One electron on the bare nuclei of C₃H₆O₂ (SMILES OCC1CO1)

The 11 nuclei of C₃H₆O₂ are fixed by this idealized Z-matrix, in bohr and degrees:
O1
C2 O1 2.7
C3 C2 2.8 O1 111
C4 C3 2.85 C2 122 O1 −35
O5 C4 2.7 C3 58 C2 100
H6 O1 1.85 C2 106 C3 −45
H7 C2 2.05 O1 108 H6 −165
H8 C2 2.05 O1 108 H6 75
H9 C3 2.05 C2 113 O1 175
H10 C4 2.05 C3 119 O5 −105
H11 C4 2.05 C3 118 O5 105
One nonrelativistic electron in ℝ³ has H = −½Δ − Σ Zᵢ/rᵢ in atomic units. We enclose the deepest levels of this ion, C₃H₆O₂³⁹⁺.

Bounds are rounded outwards (lower ones down, upper ones up). Percentages come from the printed numbers.

Near a nucleus Z, the other 10 attract by Φ + U₁ + U₂ + …, where the multipole Uₗ has the angular mean square (Mₗrˡ)²/(2l+1), so M₁ is the field. Its 1s level should be near e = −Z²/2 − Φ. Distances are shown rounded, but all sums use them unrounded.
O1: Φ = 6/2.7 + 6/4.53 + 6/5.48 + 8/5.04 + 1/1.85 + 2×1/3.86 + 1/6.35 + 1/5.06 + 1/7.52 ≈ 7.774, so e ≈ −39.774. The fields, 0.82 from C2, 0.32 from O5, 0.29 from H6, 0.29 from C3 and 6 more, combine to M₁ = 1.61; M₂ = 0.322 and M₃ = 0.159.
C2: Φ = 8/2.7 + 6/2.8 + 6/4.94 + 8/4.60 + 1/3.67 + 2×1/2.05 + 1/4.07 + 1/5.36 + 1/6.69 ≈ 9.888, so e ≈ −27.888. The fields, 1.1 from O1, 0.77 from C3, 0.38 from O5, 0.25 from C4 and 6 more, combine to M₁ = 1.42; M₂ = 0.302 and M₃ = 0.282.
C3: Φ = 8/4.53 + 6/2.8 + 6/2.85 + 8/2.69 + 1/4.60 + 2×1/3.98 + 1/2.05 + 1/4.24 + 1/4.22 ≈ 10.663, so e ≈ −28.663. The fields, 1.1 from O5, 0.77 from C2, 0.74 from C4, 0.39 from O1 and 6 more, combine to M₁ = 1.47; M₂ = 0.448 and M₃ = 0.266.
C4: Φ = 8/5.48 + 6/4.94 + 6/2.85 + 8/2.7 + 1/5.25 + 1/5.79 + 1/6.55 + 1/4.22 + 2×1/2.05 ≈ 9.470, so e ≈ −27.470. The fields, 1.1 from O5, 0.74 from C3, 0.27 from O1, 0.25 from C2 and 6 more, combine to M₁ = 1.81; M₂ = 0.441 and M₃ = 0.221.
O5: Φ = 8/5.04 + 6/4.60 + 6/2.69 + 6/2.7 + 1/4.09 + 1/6.24 + 1/5.51 + 1/4.15 + 1/4.06 + 1/4.05 ≈ 8.661, so e ≈ −40.661. The fields, 0.83 from C3, 0.82 from C4, 0.32 from O1, 0.28 from C2 and 6 more, combine to M₁ = 1.91; M₂ = 0.371 and M₃ = 0.115.

Cutting space into disjoint balls and their exterior, with Neumann conditions, lowers every level. For a nucleus alone in a ball of radius d, the slopes of hydrogen's regular s and p solutions at Zd give floors, in units of Z²: O (d = 0.7) has its first two levels above −0.503×64 and −0.181×64; C (d = 0.9) has its first two levels above −0.504×36 and −0.183×36; H (d = 0.6) has no level under −2.557. In O5's ball the others attract by at most Σ Z/(distance − 0.7) ≈ 8/4.34 + 6/3.90 + 6/1.99 + 6/2 + 1/3.39 + 1/5.54 + 1/4.81 + 1/3.45 + 1/3.36 + 1/3.35, which rounds up to 11.0. The exterior's potential is harmonic, so it is lowest on some ball's surface. For each ball, here are that attraction, the floors under its first two levels, and the floor under the potential on its surface.
ball | others | first | second | surface
O1 | 9.8 | −42.0 | −21.4 | −21.3
C2 | 14.1 | −32.3 | −20.7 | −20.8
C3 | 15.3 | −33.5 | −21.9 | −22.0
C4 | 13.5 | −31.7 | −20.1 | −20.2
O5 | 11.0 | −43.2 | −22.6 | −22.5
H6 (the worst H) | 14.5 | −17.1 | – | −16.2
So at most 5 levels lie under ρ = −22.6, set by O5's second level, and the ground energy is at least −43.2, against −800 for the united atom.

With that count, Temple's lower bound lies about σ²/(−22.6 − e) under the energy of a trial function with variance σ². A plain 1s has σ² ≈ M₁²/Z² + 9M₂²/2Z⁴ + 45M₃²/Z⁶. The factor 1 + Σ Uₗ(1/(lZ²) + r/((l+1)Z)), over l ≤ L, cancels those multipoles and gains about 9M₁²/4Z⁴ + 15M₂²/2Z⁶ + 525M₃²/8Z⁸.
O1: σ² ≈ 1.61²/64 + 0.322²/910 + 0.159²/5825 ≈ 0.041, and with every remainder bounded it is at most 0.041, costing 0.041/17.2 = 0.0024. Polarizing gains 0.0014 + 3.0×10⁻⁶ + 9.9×10⁻⁸, and leaves σ² ≤ 0.00018, 2.1×10⁻⁵, 1.6×10⁻⁵ for L = 1, 2, 3.
C2: σ² ≈ 1.42²/36 + 0.302²/288 + 0.282²/1037 ≈ 0.056, and with every remainder bounded it is at most 0.058, costing 0.058/5.29 = 0.011. Polarizing gains 0.0035 + 1.5×10⁻⁵ + 3.1×10⁻⁶, and leaves σ² ≤ 0.00061, 0.00022, 0.00013 for L = 1, 2, 3.
C3: σ² ≈ 1.47²/36 + 0.448²/288 + 0.266²/1037 ≈ 0.061, and with every remainder bounded it is at most 0.062, costing 0.062/6.06 = 0.010. Polarizing gains 0.0038 + 3.2×10⁻⁵ + 2.8×10⁻⁶, and leaves σ² ≤ 0.0011, 0.00022, 0.00013 for L = 1, 2, 3.
C4: σ² ≈ 1.81²/36 + 0.441²/288 + 0.221²/1037 ≈ 0.092, and with every remainder bounded it is at most 0.093, costing 0.093/4.87 = 0.019. Polarizing gains 0.0057 + 3.1×10⁻⁵ + 1.9×10⁻⁶, and leaves σ² ≤ 0.0016, 0.00037, 0.00031 for L = 1, 2, 3.
O5: σ² ≈ 1.91²/64 + 0.371²/910 + 0.115²/5825 ≈ 0.057, and with every remainder bounded it is at most 0.058, costing 0.058/18.1 = 0.0032. Polarizing gains 0.0020 + 3.9×10⁻⁶ + 5.2×10⁻⁸, and leaves σ² ≤ 0.00027, 3.3×10⁻⁵, 3.0×10⁻⁵ for L = 1, 2, 3.

Lehmann's method treats the 5 functions together: if (H−λ)(H−ρ) is negative on the span of m of them, m levels lie between λ and ρ. Terms between sites are bounded by Cauchy–Schwarz. This and Ritz's upper bounds take 0.6 s of interval arithmetic. The table has each level's enclosure without polarization, its widths before rounding as L grows, and the best enclosure.
level | near | L=0 | widths at L=1, 2, 3 | best | width/Φ
1 | O5 | [−40.6640, −40.6607] | 1×10⁻⁵, 2×10⁻⁶, 1×10⁻⁶ | [−40.662795, −40.662792] | 3×10⁻⁵%
2 | O1 | [−39.7769, −39.7744] | 1×10⁻⁵, 1×10⁻⁶, 8×10⁻⁷ | [−39.7758673, −39.7758664] | 1×10⁻⁵%
3 | C3 | [−28.673, −28.662] | 0.0002, 3×10⁻⁵, 2×10⁻⁵ | [−28.66636, −28.66633] | 0.0003%
4 | C2 | [−27.899, −27.887] | 0.0001, 4×10⁻⁵, 2×10⁻⁵ | [−27.89122, −27.89119] | 0.0003%
5 | C4 | [−27.489, −27.469] | 0.0003, 7×10⁻⁵, 6×10⁻⁵ | [−27.47564, −27.47557] | 0.0007%

The O levels spread over at least 0.886, from O5 up to O1. The C levels spread over at least 1.19, from C3 up to C4. To more digits C4's e is in [−27.4697861, −27.4697860], so level 5 lies between 0.00578 and 0.00586 below it. The balls' −43.2 was 6.2% too low.